Seven quantum particles joined as a network of 10 bonds: bounds from springs

Seven distinguishable particles of mass 1 move in the three-dimensional continuum at zero total momentum. They are bonded along 12, 13, 14, 15, 23, 24, 26, 27, 34, 36, and H = Σpᵢ²/2mᵢ + Σ_bonds v(r), with ħ = 1. Bound the ground-state energy E for v = ln r and v = r³.

Bounds are rounded outwards (lower ones down, upper ones up), and the constants in their formulas in the safe direction. Percentages come from the printed numbers.

If the kinetic energy is at least Σap², with each p conjugate to its bond, then E is at least the sum of the lowest levels e(a) of ap² + v. The naive split divides each particle's 1/2m equally among its bonds. Any springs kr²/2 on the bonds give a split that wastes nothing: if their ground state has ⟨r²⟩ = (3/2)D on a bond, then a = kD²/2 and p = Σₗ⟨rₗ·r⟩pₗ/⟨r²⟩ (optimized Hall–Post). In the tables D, a and e are rounded down in turn, and sums count each bond of a row. For k = 1 the normal modes' z = ω² solve (z² − 6z + 4)(z⁴ − 14z³ + 66z² − 120z + 70) = 0, and are 0.764, 1.14, 2.22, 4.57, 5.24, 6.08, so Σω = ΣD ≈ 10.32.
bonds | naive a | D | a
12 | 1/8 + 1/10 = 9/40 | 0.916849 | 0.420306
13 | 1/8 + 1/8 = 1/4 | 0.937909 | 0.439836
14 | 1/8 + 1/6 = 7/24 | 0.975456 | 0.475757
15 | 1/8 + 1/2 = 5/8 | 1.303636 | 0.849733
23 | 1/10 + 1/8 = 9/40 | 0.875250 | 0.383031
24 | 1/10 + 1/6 = 4/15 | 0.944813 | 0.446335
26 | 1/10 + 1/4 = 7/20 | 1.047874 | 0.549019
27 | 1/10 + 1/2 = 3/5 | 1.287917 | 0.829365
34 | 1/8 + 1/6 = 7/24 | 0.964091 | 0.464735
36 | 1/8 + 1/4 = 3/8 | 1.066560 | 0.568775

For v = ln r, scaling gives e(a) ≥ 1.04433 + (ln a)/2. The best springs obey k ∝ 1/D, solved by iteration (0.06 s) and rounded.
bond | naive e | e at k = 1 | tuned k | D | a | e
12 | 0.2985 | 0.6109 | 0.95 | 0.9657 | 0.4429 | 0.6371
13 | 0.3511 | 0.6336 | 0.93 | 0.9847 | 0.4508 | 0.6459
14 | 0.4282 | 0.6729 | 0.89 | 1.0312 | 0.4732 | 0.6702
15 | 0.8093 | 0.9629 | 0.52 | 1.7690 | 0.8136 | 0.9411
23 | 0.2985 | 0.5645 | 1 | 0.9158 | 0.4193 | 0.6097
24 | 0.3834 | 0.6409 | 0.92 | 0.9930 | 0.4535 | 0.6489
26 | 0.5194 | 0.7445 | 0.78 | 1.1718 | 0.5355 | 0.7320
27 | 0.7889 | 0.9507 | 0.53 | 1.7318 | 0.7947 | 0.9294
34 | 0.4282 | 0.6611 | 0.91 | 1.0099 | 0.4640 | 0.6603
36 | 0.5539 | 0.7621 | 0.77 | 1.1893 | 0.5445 | 0.7403
Summing over bonds gives E ≥ 4.8594 (naive), 7.2041 (k = 1) and 7.2149 (tuned k). Parabolas α + 0.529 kr²/2 that touch v lie above it, so envelope theory gives Σα + (3/2)Σω ≤ −0.7078 + 13.7509 × √0.529, and E ≤ 9.2936. A Gaussian with variances sD has ⟨H⟩ ≤ 3.4378/s + 5 ln s + 4.3218, so E ≤ 7.4488 at s = 0.688. Write it as exp(−ρ²/4s). Any function of this hyperradius ρ sees at most −0.76396∇² + 10 ln ρ − 9.8471 in 18 dimensions, the operator that reproduces those terms, so E ≤ 7.4028.
Thus 7.2149 ≤ E ≤ 7.4028. Relative to ⟨T⟩ = 5, the three splits fall short by 51%, 4.0% and 3.8%, and the envelope misses by 38%. Tuning the springs closes 5% of the gap left at k = 1.

For v = r³, scaling gives e(a) ≥ 3.45056 a^(3/5). The best springs obey k ∝ √D, solved by iteration (0.06 s) and rounded.
bond | naive e | e at k = 1 | tuned k | D | a | e
12 | 1.409 | 2.05129 | 0.86 | 0.978485 | 0.411696 | 2.02598
13 | 1.501 | 2.10796 | 0.87 | 1.000693 | 0.435603 | 2.09577
14 | 1.647 | 2.20963 | 0.89 | 1.036161 | 0.477765 | 2.21522
15 | 2.602 | 3.12938 | 1 | 1.310029 | 0.858087 | 3.14780
23 | 1.409 | 1.94012 | 0.85 | 0.934341 | 0.371022 | 1.90339
24 | 1.561 | 2.12660 | 0.88 | 1.005259 | 0.444640 | 2.12175
26 | 1.837 | 2.40791 | 0.92 | 1.097462 | 0.554034 | 2.42109
27 | 2.539 | 3.08416 | 1 | 1.294397 | 0.837731 | 3.10278
34 | 1.647 | 2.17877 | 0.89 | 1.025157 | 0.467671 | 2.18702
36 | 1.915 | 2.45953 | 0.92 | 1.118332 | 0.575306 | 2.47644
Summing over bonds gives E ≥ 18.067 (naive), 23.69535 (k = 1) and 23.69724 (tuned k). Parabolas α + 3.15 kr²/2 that touch v lie below it, so envelope theory gives Σα + (3/2)Σω ≥ −4.375 + 14.802 × √3.15, and E ≥ 21.895. A Gaussian with variances sD has ⟨H⟩ ≤ 3.7007/s + 71.983 s^(3/2), so E ≤ 23.777 at s = 0.259. Functions of its hyperradius see at most −0.82238∇² + 0.90546 ρ³ in 18 dimensions, so E ≤ 23.757.
Thus 23.69724 ≤ E ≤ 23.757. Relative to the best upper bound, the three splits fall short by 24%, 0.26% and 0.25%, and the envelope misses by 7.8%. Tuning the springs closes 3% of the gap left at k = 1.